Barta bounds for the 1sσ level of an electron and the charges 3 and −2 at R = 2.5

An electron in ℝ³ has H = −½Δ − 3/r_A + 2/r_B in atomic units, with A and B fixed 2.5 apart. With ξ = (r_A+r_B)/2.5 and η = (r_B−r_A)/2.5, 1sσ is f(ξ)g(η), where f has no node and g has no node. We enclose its energy E without any integral.

Bounds are rounded outwards (lower ones down, upper ones up). Gaps come from the printed bounds.

For E = −(8/25)p², 2r_Ar_B(H−E) acts on fg as the sum of
X = −(ξ²−1)∂² − 2ξ∂ + p²(ξ²−1) − 2.5ξ and Y = −(1−η²)∂² + 2η∂ + p²(1−η²) − 12.5η.
X's lowest eigenvalue α and Y's lowest β grow with p and cancel at 1sσ, so α + β ≥ 0 at some p proves E ≥ −(8/25)p². By Barta's inequality they lie within the ranges of Xf/f and Yg/g for positive trial functions.

From below, take p = 3.41, t = (ξ−1)/(ξ+1) in [0,1), and f = (ξ+1)^(−0.63) e^(−3.41ξ)h(t). Then Xf/f has the term (6.82×0.37 − 2.5)ξ ≥ 0.0234, and the rest is 4.9266 − 0.3969t − [t(1−t)²h″ + (1 − 16.9t + 2.26t²)h′]/h. Put h = exp(∫v dt) with v = 0.03. That makes the rest
4.8966 + 0.1092t − 0.066t² − 0.0009t³,
whose turning and end values are 4.8966 at t = 0, 4.9413 at 0.81 and 4.9389 at 1. Adding the ξ term's 0.0234, α ≥ 4.920.
Put g = exp(∫v dη) with v = 4.08 − 0.39η + 0.11η². Then Yg/g = 11.6281 − 12.5η − 11.6281η² − (1−η²)(16.2564 − 2.9624η + 1.0497η² − 0.0858η³ + 0.0121η⁴) + 2η(4.08 − 0.39η + 0.11η²)
= −4.6283 − 1.3776η + 2.7986η² − 2.6566η³ + 1.0376η⁴ − 0.0858η⁵ + 0.0121η⁶,
whose turning and end values are 3.3400 at η = −1, −4.9015 at 0.92 and −4.9000 at 1. So β ≥ −4.902, α + β ≥ 0.018, and E ≥ −(8/25)(3.41)² ≥ −3.721. Here and below, coefficients are shown rounded, but each step and value uses the exact ones.

From above, take p = 3.37, and f = (ξ+1)^(−0.63) e^(−3.37ξ)h(t). Then Xf/f has the term (6.74×0.37 − 2.5)ξ ≤ −0.0062, and the rest is 4.8762 − 0.3969t − [t(1−t)²h″ + (1 − 16.74t + 2.26t²)h′]/h. Put h = exp(∫v dt) with v = 0.02. That makes the rest
4.8562 − 0.0625t − 0.0444t² − 0.0004t³,
which runs from 4.8562 at t = 0 to 4.7489 at 1. Adding the ξ term's −0.0062, α ≤ 4.850.
Put g = exp(∫v dη) with v = 5.06 − 2.45η + 1.19η². Then Yg/g = 11.3569 − 12.5η − 11.3569η² − (1−η²)(23.1536 − 22.414η + 18.0453η² − 5.831η³ + 1.4161η⁴) + 2η(5.06 − 2.45η + 1.19η²)
= −11.7967 + 20.034η − 11.1486η² − 14.203η³ + 16.6292η⁴ − 5.831η⁵ + 1.4161η⁶,
whose turning and end values are −4.9000 at η = −1, −22.0902 at −0.59, −4.9021 at 0.77, −4.9328 at 0.92 and −4.9000 at 1. So β ≤ −4.900, α + β ≤ −0.05, and E ≤ −(8/25)(3.37)² ≤ −3.634.

At p = 3.41, α's floor 4.920 becomes 4.55 without the coefficient 0.03. At p = 3.41, β's floor −4.902 becomes −13.06 without the coefficient 4.08, −6.17 without the coefficient −0.39 and −5.12 without the coefficient 0.11.

Tuning p and the polynomials in the two exponents, of the listed degrees in t and η, gives these bounds on E. It starts from a fit to the finite-difference results below. The slack is how far the floors lie under α and β at the true p.
degrees | lower | upper | gap/(−E) | slack under α, β | time
0, 0 | −17.8 | none | – | 0.4, 8 | 5 ms
0, 1 | −3.97 | −0.49 | 94% | 0.4, 0.05 | 40 ms
1, 2 | −3.71 | −3.40 | 8.4% | 0.003, 0.006 | 70 ms
1, 3 | −3.706 | −3.667 | 1.1% | 0.003, 0.0009 | 80 ms
2, 4 | −3.7032 | −3.6984 | 0.13% | 3×10⁻⁵, 0.0002 | 0.1 s
3, 6 | −3.70294 | −3.70261 | 0.0089% | <10⁻⁶, 4×10⁻⁵ | 0.1 s
4, 8 | −3.703002 | −3.702901 | 0.0027% | <10⁻⁶, 0.0003 | 0.2 s

Finite differences, uncertified, give E ≈ −3.70292 and α = −β ≈ 4.912. At degree 3, the best Yg/g touches its floor at 0.59 (weight 0.17) and 0.93 (weight 0.83), the weights being the Lagrange multipliers of the search for the highest floor. As a distribution these have ⟨η⟩ = 0.87 and ⟨η²⟩ = 0.78, against the true 0.87 and 0.77.